Three-index conditions on a few orbitals: sextet MnS, (11e, 9o)

The bond length is set to 2.04 Å. H is the Coulomb Hamiltonian of 11 electrons in the 9 natural orbitals of a ⁶A₁ CASSCF/cc-pVDZ solution, with 15 inner orbitals (9 a₁, 3 b₁, 3 b₂) kept full. This finite model is defined by its integrals in double precision, and its lower bounds say nothing about the continuum.

Orbitals (C2v labels; main atomic weights):
1 (b₁), 2 (b₂): S 3pπ
3 (a₁): σ; S 3p 66%, Mn 4s 20%
4 (b₁), 5 (b₂): Mn 3dπ
6 (a₁), 7 (a₂): Mn 3dδ
8 (a₁): σ on Mn; Mn 3d 76%, Mn 4s 22%
9 (a₁): σ*; Mn 4s 52%, S 3p 32%

The determinant Φ with occupations |222111110⟩ and unpaired spins up lies at −1547.3491 hartree. E is H's lowest sextet eigenvalue, in millihartree (mEh) from there, and −E will be called the correlation energy. On which orbitals must T1 and T2′ be imposed to mend the DQG lower bound?

Energy bounds are rounded outwards (lower ones down, upper ones up). The gaps and percentages that follow come from the printed numbers.

⟨H⟩ is linear in the one- and two-electron density matrices (the moments), so its minimum under conditions that every state obeys is a lower bound, here certified in interval arithmetic. The minimizing moments are called the optimum. With annihilators a, occupations n = a†a and their total N, ⟨B†B⟩ ≥ 0 for any linear combination B of monomials aa (D), a†a† (Q) or a†a (G). For aaa (T1) or a†aa (T2), the three-electron terms cancel in ⟨B†B + BB†⟩ ≥ 0. T2′ is ⟨B†B + CC†⟩ ≥ 0, where C is of type a†aa and B adds single annihilators to it. With S_z = S = 5/2, the sum rules are ⟨X(N↑ − 8)⟩ = ⟨X(N↓ − 3)⟩ = ⟨XS₊⟩ = 0 for X = 1 or a†a.

Full CI (192 ⁶A₁ functions) gives a state Ψ with the leading weights |222111110⟩ 0.855, |221111111⟩ 0.088, |220111112⟩ 0.040, |121211111⟩ 0.0044, |211121111⟩ 0.0044, |122211101⟩ 0.0021 and occupations 1.991, 1.991, 1.818, 1.008, 1.008, 1.000, 1.000, 0.996, 0.187. Ψ proves E ≤ −51.4324 and is numerically exact, so a lower bound's gap to that is its own slack. DQG gives E ≥ −52.022 in 3.4 s, a gap of 0.5896 mEh, or 1.1% of the correlation energy.

Restricted to k orbitals, T1 and T2′ are matrices with one row for each operator, or C(2k,3) + 2k C(2k,2) + 2k rows. The DQG optimum, with (uncertified) occupations 1.989, 1.989, 1.818, 1.010, 1.010, 1.000, 1.000, 0.996, 0.189, violates them by over 10⁻⁵ on 4 of the 36 pairs, 33 of the 84 triples and 96 of the 126 quadruples of orbitals. An eigenvalue is the least value of a condition's mean square over B with coefficients of norm 1. Each line below adds the conditions on one of the most violated sets to DQG, or on all sets of a size at once, as separate matrices.
orbitals | rows | lowest eigenvalue | E ≥ | DQG gap closed
{4,6} | 32 | −0.00005 | −52.022 | 0%
{4,7} | 32 | −0.00005 | −52.022 | 0%
{1,4,8} | 116 | −0.00012 | −52.021 | 0.2%
{2,5,8} | 116 | −0.00012 | −52.021 | 0.2%
{3,8,9} | 116 | −0.00012 | −52.019 | 0.5%
{1,2,4,5} | 288 | −0.00024 | −52.013 | 1.5%
{1,4,8,9} | 288 | −0.00018 | −52.021 | 0.2%
{2,5,8,9} | 288 | −0.00018 | −52.021 | 0.2%
{1,3,4,8} | 288 | −0.00018 | −52.021 | 0.2%
all pairs | 1152 | – | −52.020 | 0.3%

Now grow the best of those quadruples, 1, 2 [S 3pπ] and 4, 5 [Mn 3dπ], by adding each time the orbital that exposes the lowest eigenvalue. The DQG optimum violates T1 on the set. Take B₁ = a₅↑a₄↓a₂↓, B₂ = a₅↓a₅↑a₁↓ and B₃ = a₅↓a₄↑a₂↓ (braces are anticommutators).
rounded mean of | Ψ | DQG
{B₁†, B₁} = n₂↓n₄↓n₅↑ + (1−n₂↓)(1−n₄↓)(1−n₅↑) = 1 − n₂↓ − n₄↓ − n₅↑ + n₂↓n₄↓ + n₂↓n₅↑ + n₄↓n₅↑ | 0.010267 | 0.011697
{B₂†, B₂} = n₁↓n₅↑n₅↓ + (1−n₁↓)(1−n₅↑)(1−n₅↓) | 0.007729 | 0.009470
{B₃†, B₃} = n₂↓n₄↑n₅↓ + (1−n₂↓)(1−n₄↑)(1−n₅↓) | 0.002485 | 0.002412
{B₁†, B₂} = −[n₅↑ + (1−n₅↑)]a†₂↓a†₄↓a₅↓a₁↓ = −a†₂↓a†₄↓a₅↓a₁↓ | 0.007609 | 0.009253
{B₁†, B₃} = [n₂↓ + (1−n₂↓)]a†₄↓a†₅↑a₅↓a₄↑ = a†₄↓a†₅↑a₅↓a₄↑ | 0.002410 | 0.002380
{B₂†, B₃} = [n₅↓ + (1−n₅↓)]a†₁↓a†₅↑a₄↑a₂↓ = a†₁↓a†₅↑a₄↑a₂↓ | −0.000006 | −0.000222
For B = B₁ − B₂ − B₃, the last column gives ⟨B†B + BB†⟩ = 0.011697 + 0.009470 + 0.002412 − 2×0.009253 − 2×0.002380 − 2×0.000222 = −0.000131, against 0.000431 in Ψ. With 288 rows on {1,2,4,5} (3.4 s), E ≥ −52.013: 1.5% of the DQG gap is closed.

Adding orbital 3, 6, 7, 8 or 9 would expose an eigenvalue of about 0, −0.00011, −0.00011, −0.00016 or about 0, so 8 [σ on Mn] is next. The previous optimum violates T1 on the enlarged set. Take B₁ = a₈↓a₈↑a₁↓ and B₂ = a₄↓a₄↑a₁↓.
rounded mean of | Ψ | optimum
{B₁†, B₁} = n₁↓n₈↑n₈↓ + (1−n₁↓)(1−n₈↑)(1−n₈↓) = 1 − n₁↓ − n₈↑ − n₈↓ + n₁↓n₈↑ + n₁↓n₈↓ + n₈↑n₈↓ | 0.002585 | 0.003856
{B₂†, B₂} = n₁↓n₄↑n₄↓ + (1−n₁↓)(1−n₄↑)(1−n₄↓) | 0.000204 | 0.000107
{B₁†, B₂} = [n₁↓ + (1−n₁↓)]a†₈↑a†₈↓a₄↓a₄↑ = a†₈↑a†₈↓a₄↓a₄↑ | −0.000555 | −0.000698
In the last column the cross term's size exceeds the Cauchy–Schwarz limit √(0.003856×0.000107) = 0.000642. For B = B₁ + 5B₂, ⟨B†B + BB†⟩ = 0.003856 + 25×0.000107 − 10×0.000698 = −0.000449, against 0.002135 in Ψ. With 580 rows on {1,2,4,5,8} (4.2 s), E ≥ −52.005: 2.9% of the DQG gap is closed.

Adding orbital 3, 6, 7 or 9 would expose an eigenvalue of −0.00017, −0.00023, −0.00023 or −0.00036, so 9 [σ*] is next. The previous optimum violates T1 on the enlarged set. Take B₁ = a₉↑a₈↓a₄↓, B₂ = a₄↓a₁↓a₁↑ and B₃ = a₄↓a₄↑a₁↓.
rounded mean of | Ψ | optimum
{B₁†, B₁} = n₄↓n₈↓n₉↑ + (1−n₄↓)(1−n₈↓)(1−n₉↑) = 1 − n₄↓ − n₈↓ − n₉↑ + n₄↓n₈↓ + n₄↓n₉↑ + n₈↓n₉↑ | 0.883964 | 0.882158
{B₂†, B₂} = n₁↑n₁↓n₄↓ + (1−n₁↑)(1−n₁↓)(1−n₄↓) | 0.002592 | 0.002382
{B₃†, B₃} = n₁↓n₄↑n₄↓ + (1−n₁↓)(1−n₄↑)(1−n₄↓) | 0.000204 | 0.000181
{B₁†, B₂} = [n₄↓ + (1−n₄↓)]a†₈↓a†₉↑a₁↓a₁↑ = a†₈↓a†₉↑a₁↓a₁↑ | 0.001670 | 0.002284
{B₁†, B₃} = [n₄↓ + (1−n₄↓)]a†₈↓a†₉↑a₄↑a₁↓ = a†₈↓a†₉↑a₄↑a₁↓ | −0.010773 | −0.012561
{B₂†, B₃} = −[n₁↓n₄↓ − (1−n₁↓)(1−n₄↓)]a†₁↑a₄↑ = (1 − n₁↓ − n₄↓)a†₁↑a₄↑ | 0.000209 | 0.000213
For B = B₁ − 6B₂ + 57B₃, the last column gives ⟨B†B + BB†⟩ = 0.882158 + 36×0.002382 + 3249×0.000181 − 12×0.002284 − 114×0.012561 − 684×0.000213 = −0.049075, against 0.248954 in Ψ. With 1,024 rows on {1,2,4,5,8,9} (5.4 s), E ≥ −51.972: 8.5% of the DQG gap is closed.

Adding orbital 3, 6 or 7 would expose an eigenvalue of −0.0013, −0.00033 or −0.00033, so 3 [σ] is next. The previous optimum violates T1 on the enlarged set. Take B₁ = a₉↓a₉↑a₈↓, B₂ = a₈↓a₁↓a₁↑, B₃ = a₉↓a₈↑a₃↓ and B₄ = a₈↓a₈↑a₃↓, with {B₂†, B₃} = 0.
rounded mean of | Ψ | optimum
{B₁†, B₁} = n₈↓n₉↑n₉↓ + (1−n₈↓)(1−n₉↑)(1−n₉↓) = 1 − n₈↓ − n₉↑ − n₉↓ + n₈↓n₉↑ + n₈↓n₉↓ + n₉↑n₉↓ | 0.855317 | 0.853269
{B₂†, B₂} = n₁↑n₁↓n₈↓ + (1−n₁↑)(1−n₁↓)(1−n₈↓) | 0.015860 | 0.017005
{B₃†, B₃} = n₃↓n₈↑n₉↓ + (1−n₃↓)(1−n₈↑)(1−n₉↓) | 0.015776 | 0.016279
{B₄†, B₄} = n₃↓n₈↑n₈↓ + (1−n₃↓)(1−n₈↑)(1−n₈↓) | 0.000819 | 0.001191
{B₁†, B₂} = [n₈↓ + (1−n₈↓)]a†₉↑a†₉↓a₁↓a₁↑ = a†₉↑a†₉↓a₁↓a₁↑ | −0.010280 | −0.010535
{B₁†, B₃} = [n₉↓ + (1−n₉↓)]a†₈↓a†₉↑a₈↑a₃↓ = a†₈↓a†₉↑a₈↑a₃↓ | 0.114540 | 0.117037
{B₁†, B₄} = [n₈↓ + (1−n₈↓)]a†₉↑a†₉↓a₈↑a₃↓ = a†₉↑a†₉↓a₈↑a₃↓ | 0.011919 | 0.011900
{B₂†, B₄} = [n₈↓ + (1−n₈↓)]a†₁↑a†₁↓a₈↑a₃↓ = a†₁↑a†₁↓a₈↑a₃↓ | 0.000087 | 0.000122
{B₃†, B₄} = [n₃↓n₈↑ − (1−n₃↓)(1−n₈↑)]a†₉↓a₈↓ = −(1 − n₃↓ − n₈↑)a†₉↓a₈↓ | 0.001395 | 0.001279
For B = 2B₁ + B₂ − 14B₃ − 5B₄, the last column gives ⟨B†B + BB†⟩ = 4×0.853269 + 0.017005 + 196×0.016279 + 25×0.001191 − 4×0.010535 − 56×0.117037 − 20×0.011900 − 10×0.000122 + 140×0.001279 = −0.005832, against 0.050389 in Ψ. With 1,652 rows on {1,2,3,4,5,8,9} (9.9 s), E ≥ −51.666: 60% of the DQG gap is closed.

Adding orbital 6 or 7 would expose an eigenvalue of −0.00034 or −0.00034, so 6 [Mn 3dδ] is next. The previous optimum violates T1 on the enlarged set. For B = a₆↓a₆↑a₄↓, {B†, B} = n₄↓n₆↑n₆↓ + (1−n₄↓)(1−n₆↑)(1−n₆↓) = 1 − n₄↓ − n₆↑ − n₆↓ + n₄↓n₆↑ + n₄↓n₆↓ + n₆↑n₆↓ has the mean 0.00004 in Ψ, but −0.00010 in that optimum. With 2,496 rows on {1,2,3,4,5,6,8,9} (23 s), E ≥ −51.5939: 73% of the DQG gap is closed.

Orbital 7 [Mn 3dδ] comes last. With 3,588 rows on {1,2,3,4,5,6,7,8,9} (44 s), E ≥ −51.4573: 96% of the DQG gap is closed, and 0.0249 mEh (0.048% of the correlation energy) is left.

So 7 of the 9 orbitals, with 46% of the rows, bring 63% of what all 9 gain.